Cutting a C₂₂H₁₆ hydrocarbon with four hexagons into fragments: lower bounds in the Hubbard model

The molecule is C₂₂H₁₆, with the SMILES C=C1C=CC(=CC2=CC=CC=C2)C2=C1C=CC1=CC=CC=C12. Its 22 carbons, numbered in that order, have one π orbital each, and the 25 bonds are 1–2–…–12, 13–14–…–22, 2–14, 5–13, 7–12, 13–22 and 17–22. The Hamiltonian is H = −t Σ hᵢⱼ + U Σ nᵢ↑nᵢ↓, where hᵢⱼ = Σσ (c†ᵢσ cⱼσ + h.c.) hops along a bond. Here t = 1 and U = 8, so energies are in units of t.

We bound E₀, the lowest energy of this finite lattice model with 22 π electrons, using interacting pieces of at most six atoms.

Bounds are rounded outwards (lower ones down, upper ones up). Gaps and percentages come from the printed numbers.

From above, the best determinant found, which breaks spin symmetry with |n↑ − n↓| up to 0.97, gives −6.117 and a matrix-product state of bond dimension 300 gives E₀ ≤ −7.928, with a hopping energy of −15.1. For a lower bound, put xᵢ = nᵢ − 1 and qᵢ = xᵢ²/2. Since Σxᵢ = 0, the on-site terms equal 8Σqᵢ. If H is cut into pieces, E₀ is at least the sum of their lowest eigenvalues, each taken over all electron numbers N and spins S (Anderson's bound).

Start with the bonds. Each term is shared equally among those of the 25 pieces that contain it. Like pieces share a row.

piece | how many | N, S | energy ≥
−h₁₂ + 8q₁ + (8/3)q₂ | 1 | 2, 0 | −0.6667
−h₂₃ + (8/3)q₂ + 4q₃ | 10 | 2, 0 | −0.9368
−h₂,₁₄ + (8/3)(q₂ + q₁₄) | 5 | 2, 0 | −1.0704
−h₃₄ + 4(q₃ + q₄) | 9 | 2, 0 | −0.8285

So E₀ ≥ −0.6667 − 10×0.9368 − 5×1.0704 − 9×0.8285 = −22.8432. The pieces' ground states disagree: ⟨q₂⟩ is 0.050 in {1, 2} but 0.111 in {2, 14} (the symmetry-averaged trial state has 0.048). Moving a little of a term to the piece where it contributes the higher energy raises the sum.

The next table tunes the shares, then adds a free-electron piece that spans the whole graph (its minimum is −Σ|one-electron levels|), and then lets overlapping pieces trade terms Sᵢ·Sⱼ, xᵢxⱼ and longer hops that cancel in the sum. A piece that lies inside a larger one is dropped. A linking piece is a bond that those rings miss, with its neighbours if that makes at most six.

pieces | how many | atoms in each | equal | tuned | free piece | trades | gap/hopping energy | seconds
bonds | 25 | 2 | −22.85 | −22.61 | −20.39 | −20.39 | 83% | 1.7
stars (an atom and its neighbours) | 21 | 3–4 | −12.76 | −10.04 | −10.04 | −9.92 | 13% | 3.4
connected triples | 35 | 3 | −14.14 | −11.85 | −11.85 | −11.78 | 26% | 6.4
hexagons with linking pieces | 7 | 4–6 | −10.84 | −9.69 | −9.69 | −9.54 | 11% | 11
connected sets of four | 56 | 4 | −13.60 | −9.59 | −9.59 | −9.25 | 8.8% | 67
bonds with all their neighbours | 24 | 4–6 | −12.07 | −9.12 | −9.12 | −8.86 | 6.2% | 55

For the bonds with all their neighbours, the three steps remove 71%, 0% and 6% of the equal shares' gap. The connected sets of four end above the hexagons with linking pieces, although the latter have up to six atoms.

Here is a whole certificate on the hexagons with linking pieces, with the shares from the column “tuned” rounded. A piece's slack is its mean in the trial state less its bound.

piece | copies | N, S | energy ≥ | slack
−h₁₂ − 0.5h₂₃ − 0.8h₂,₁₄ + 8q₁ + 7.6q₂ − 0.1q₃ + 1.6q₁₄ | 1 | 3, 1/2 or 5, 1/2 | −0.885 | 0.160
−0.5(h₂₃ + h₄₅) − 0.2(h₂,₁₄ + h₅,₁₃) − h₃₄ − 0.1h₁₃,₁₄ + 0.4q₂ + 8.1q₃ + 7.7q₄ + 0.6q₅ + 0.8q₁₃ + 1.2q₁₄ | 1 | 6, 0 | −1.004 | 0.242
−0.5h₄₅ − 0.8(h₅₆ + h₅,₁₃) − 0.2h₆₇ + 0.3q₄ + 7.5q₅ + 4.1q₆ − 0.1q₇ + 1.4q₁₃ | 1 | 4, 1 or 6, 1 | −0.922 | 0.228
−0.2h₅₆ − 0.8h₆₇ − 0.6(h₇₈ + h₇,₁₂) − 0.1q₅ + 3.9q₆ + 8.5q₇ + 0.7(q₈ + q₁₂) | 1 | 4, 1 or 6, 1 | −0.780 | 0.135
−0.4(h₇₈ + h₇,₁₂) − (h₈₉ + h₉,₁₀ + h₁₀,₁₁ + h₁₁,₁₂) − 0.4q₇ + 7.3(q₈ + q₁₂) + 8(q₉ + q₁₀ + q₁₁) | 1 | 5, 1/2 or 7, 1/2 | −1.702 | 0.072
−0.9h₁₃,₁₄ − (h₁₃,₂₂ + h₁₄,₁₅ + h₁₅,₁₆ + h₁₆,₁₇) − 0.5h₁₇,₂₂ + 5.8q₁₃ + 5.2q₁₄ + 8(q₁₅ + q₁₆) + 4.1q₁₇ + 5q₂₂ | 1 | 6, 0 | −2.280 | 0.663
−(h₁₇,₁₈ + h₁₈,₁₉ + h₁₉,₂₀ + h₂₀,₂₁ + h₂₁,₂₂) − 0.5h₁₇,₂₂ + 3.9q₁₇ + 8(q₁₈ + q₁₉ + q₂₀ + q₂₁) + 3q₂₂ | 1 | 6, 0 | −2.194 | 0.338

So E₀ ≥ −0.885 − 1.004 − 0.922 − 0.780 − 1.702 − 2.280 − 2.194 = −9.767. The slacks add up to 1.838, which is this certificate's gap up to rounding, and 36% of that lies in the piece on {13, 14, 15, 16, 17, 22}. The best entry in the table of all the cuts gives −8.86 ≤ E₀ ≤ −7.928.